Casimir inequalities for a spin-(1, ½, 1, ½, ½) Heisenberg branched chain with five sites and two pendant spins per cell

Each cell n ∈ ℤ has spins aₙ, bₙ, cₙ, dₙ and fₙ of lengths 1, ½, 1, ½ and ½ (ħ = 1), and

H = Σₙ [aₙ·bₙ + bₙ·cₙ + 2 (bₙ·dₙ + fₙ·bₙ₊₁) + dₙ·fₙ].

Bound the ground-state energy per cell, e, in exact rationals by adding angular momenta.

Bounds and percentage ranges are rounded outwards (lower ends down, upper ends up), but a fraction's decimal after ≈ is rounded to the nearest. The gap and percentages come from the printed bounds.

Averaged over n, let x = ⟨aₙ·bₙ + bₙ·cₙ⟩/2, y = ⟨bₙ·dₙ + fₙ·bₙ₊₁⟩/2 and z = ⟨dₙ·fₙ⟩, so that e = 2x + 4y + z. A block here is two groups of spins, with one coupling inside each and one between them. The pairs in a group of total length A add up to [A(A + 1) − Σs(s + 1)]/2, and groups of lengths A ≥ B have a scalar product in [−B(A + 1), AB]. A block's lowest level, averaged over its images under the lattice's symmetries, is a linear inequality on the means, and a linear program combines these.

Single bonds give x ≥ −1, y ≥ −3/4 and z ≥ −3/4, so e ≥ −2 − 3 − 3/4 = −23/4 = −5.75.

Blocks of three spins:
- b₁·(a₁ + c₁) ≥ −½×(2 + 1), so x ≥ −3/4 (the last optimum had −1).
- b₂·(f₁ + d₂) ≥ −½×(1 + 1), so y ≥ −1/2 (was −3/4).
- d₁·(b₁ + f₁) ≥ −½×(1 + 1), so y + z ≥ −1 (was −3/2).
Then e = 2x + 3y + (y + z) ≥ −3/2 − 3/2 − 1 = −4. An optimal point is x = −3/4, y = −1/2, z = −1/2.

Blocks of four spins:
- b₁·(a₁ + c₁ + d₁) ≥ −½×(5/2 + 1), so 2x + y ≥ −7/4 (was −2).
- b₂·(f₁ + a₂ + d₂) ≥ −½×(2 + 1), so x + 2y ≥ −3/2 (was −7/4).
Then e = (1/3)(2x + y) + (4/3)(x + 2y) + (y + z) ≥ −7/12 − 2 − 1 = −43/12 ≈ −3.5833. An optimal point is x = −2/3, y = −5/12, z = −7/12.

Blocks of five spins:
- b₂·(f₁ + a₂ + c₂ + d₂) ≥ −½×(3 + 1), so x + y ≥ −1 (was −13/12).
Then e = (x + y) + (x + 2y) + (y + z) ≥ −1 − 3/2 − 1 = −7/2 = −3.5. An optimal point is x = −1/2, y = −1/2, z = −1/2. Such blocks of six gain nothing in x, y and z alone.

All two-group blocks of up to six among seven consecutive spins (ordered a₁, b₁, c₁, d₁, f₁, a₂, …), with 15 unknowns, stay at −7/2.

From above, take products of blocks in which two groups at full length are coupled to their least total spin. The projection theorem gives the moments, and a bond between blocks has their product. Periods of 1 and 2 cells were searched.
- Single spins, repeated every two cells: point a₁, c₁, d₁, b₂, f₂ up and b₁, f₁, a₂, c₂, d₂ down. Then x = −1/2, y = −1/4 and z = −1/4, so e ≤ −9/4 = −2.25.
- Pairs: nothing lower was found.
- Up to five spins, repeated every two cells: couple f₁ + a₂ + c₂ + d₂ (spin 3) with b₂ to total spin 5/2, pointing down, so that, for example, ⟨a₂·b₂⟩ = −2/3, ⟨f₁·b₂⟩ = −1/3, ⟨aᶻ₂⟩ = −20/21, ⟨fᶻ₁⟩ = −10/21 and ⟨bᶻ₂⟩ = 5/14; likewise f₂ + a₃ + c₃ + d₃ with b₃, pointing up. Then x = −2/3, y = −1/3 and z = −100/441, so e ≤ −1276/441 ≈ −2.8934.

Numerically, locally translation-invariant density matrices on 9 spins certify e ≥ −3.139 (1 s for the best cluster tried), and a matrix-product state of bond dimension 32 certifies e ≤ −3.104 (2 s). The gap between the rational bounds −7/2 and −1276/441 is 0.607, about 20% of |e| ≈ 3.104. By the numerical bounds, the rational lower bound's own error is 59 to 66% of that gap.

The matrix-product state has x = −0.584, y = −0.374 and z = −0.439 (uncertified). Its excess over −7/2 is the sum of each inequality's slack times its multiplier:

inequality | slack | multiplier | product
x + y ≥ −1 | 0.042 | 1 | 0.042
x + 2y ≥ −3/2 | 0.168 | 1 | 0.168
y + z ≥ −1 | 0.187 | 1 | 0.187

These products, from the rounded means, add up to 0.397.

With coupling J on the x and z bonds, e = 2Jx + 4y + Jz. The inequalities above give:

J | optimal x, y, z | e ≥
0 to 4/3 | −1/2, −1/2, −1/2 | −2 − (3/2)J
4/3 to 8 | −3/4, −1/4, −3/4 | −1 − (9/4)J